Delsarte–Yudin bounds for 128 particles on the sphere S²¹ with the Riesz repulsion 1/r²

N = 128 classical particles lie on the unit sphere in ℝ²², and r is the chord between two. The energy E sums 1/r² over all 8128 pairs, and E₀ is its minimum.

Bounds are rounded outwards (lower ones down, upper ones up) after allowing for numerical error, which can move even a round value. Gaps come from the printed bounds.

With t = x·y = 1 − r²/2, a pair has f(t) = 1/(2 − 2t). The zonal polynomials of S²¹ are P₁ = t, P₂ = (22t² − 1)/21, P₃ = (8t³ − t)/7, P₄ = (208t⁴ − 48t² + 1)/161, … By the addition theorem, each structure factor S_k = 1 + (1/64) Σ_pairs P_k(t) is a sum of squares. For h = Σ c_k P_k,
E = 8192 c₀ − 64 h(1) + Σ_pairs (f − h) + 64 Σ_(k≥1) c_k S_k,
so E₀ ≥ 8192 c₀ − 64 h(1) if h ≤ f and c₁, c₂, … ≥ 0.

Where should h touch f? The uniform moments are ⟨t^j⟩ = 0, 1/22, 0, 1/176, … If S₁ to S_m vanished, a particle's 127 partners would have Σ t^j = 128⟨t^j⟩ − 1 = −1, 53/11, −1, −3/11, … up to j = m. Rule m, the Gauss or Radau quadrature for these sums, puts w partners at each root t of a polynomial. As f's derivatives are nonnegative, its Hermite interpolant there is an h ≤ f. Each has c_k ≥ 0, and proves E₀ ≥ 64 Σ w f. The last column is the rule's own 1 + Σ w P_(m+1)(t), which no real configuration can make negative. All entries are calculated from the unrounded t and w.
m | polynomial | t (w) | f(t) | lower bound | S_(m+1)
1 | 127t + 1 | −0.008 (127) | 0.4961 | 4032 | −5.0
2 | (t + 1)(33t − 1) | −1 (4.71), 1/33 (122.29) | 0.2500, 0.5156 | 4110.9 | −4.2
3 | 55t² + 11t − 2 | −0.315 (36.33), 0.115 (90.67) | 0.3801, 0.5652 | 4163.49 | 0.84
At m = 4 the rule needs w = −1.5 at t = −1. Rule 3 has S₅ = 1.3, S₆ = 1.0, S₇ = 0.90, S₈ = 1.0, S₉ = 1.0, and nothing negative up to k = 16, so by duality those degrees add nothing.

For an explicit h of degree 3, round the nodes to −0.3, −0.3, 0.1, 0.1 (doubled where h is tangent). Calculated unrounded and shown to 6 decimals, f's divided differences are
order 0: 0.384615, 0.384615, 0.555556, 0.555556
order 1: 0.295858, 0.42735, 0.617284
order 2: 0.328731, 0.474834
order 3: 0.365257
h = 0.384615 + 0.295858(t + 0.3) + 0.328731(t + 0.3)² + 0.365257(t + 0.3)²(t − 0.1)
= 0.499671 + 0.504054t + 0.511359t² + 0.365257t³
= 0.522915 + 0.549711 P₁ + 0.488116 P₂ + 0.3196 P₃.
Here f − h = (t + 0.3)²(t − 0.1)² f⁽⁴⁾(ξ)/24 ≥ 0, h(1) = 1.880342 and E₀ ≥ 4163.3.

The best of 107 numerical descents has, numerically, 128 inequivalent sites, with t from −0.505 to 0.256. Its verified energy gives 4163.49 ≤ E₀ ≤ 4166.40. Random positions average 4277.9, so the correlation energy (the amount that the upper bound saves) is 111.5. Relative to the correlation energy, the gap is 121% at degree 1, 50% at 2 and 2.6% at 3.

Of the remaining gap of 2.91, Σ (f − h) supplies 87.5% (all shares are uncertified, and from unrounded values). Here the trial's pairs are assigned to the relaxed optimum's nearest shell in t:
r | partners, relaxed | partners, trial | share of gap
1.330 | 90.7 | 92.55 | 57.7%
1.622 | 36.3 | 34.45 | 29.8%
The S_k supply 12.5%. Forbidding P_k at degree 3 adds the last column to the relative gap. A 0 means zero within the solvers' tolerance.
k | c_k | relaxed S_k | trial S_k | share of gap | loss
1 | 0.551 | 0 | 4.6×10⁻⁸ | under 0.1% | 1100%
2 | 0.493 | 0 | 0.00031 | 0.3% | 118%
3 | 0.323 | 0 | 0.017 | 12.2% | 47%

No slack term can exceed the gap, so a ground state has every r ≥ 0.46 (by interval bounds on the last f − h; the trial's least is 1.220) and S₁ ≤ 2.91/(64c₁) ≤ 0.083, or |Σx| ≤ 3.3.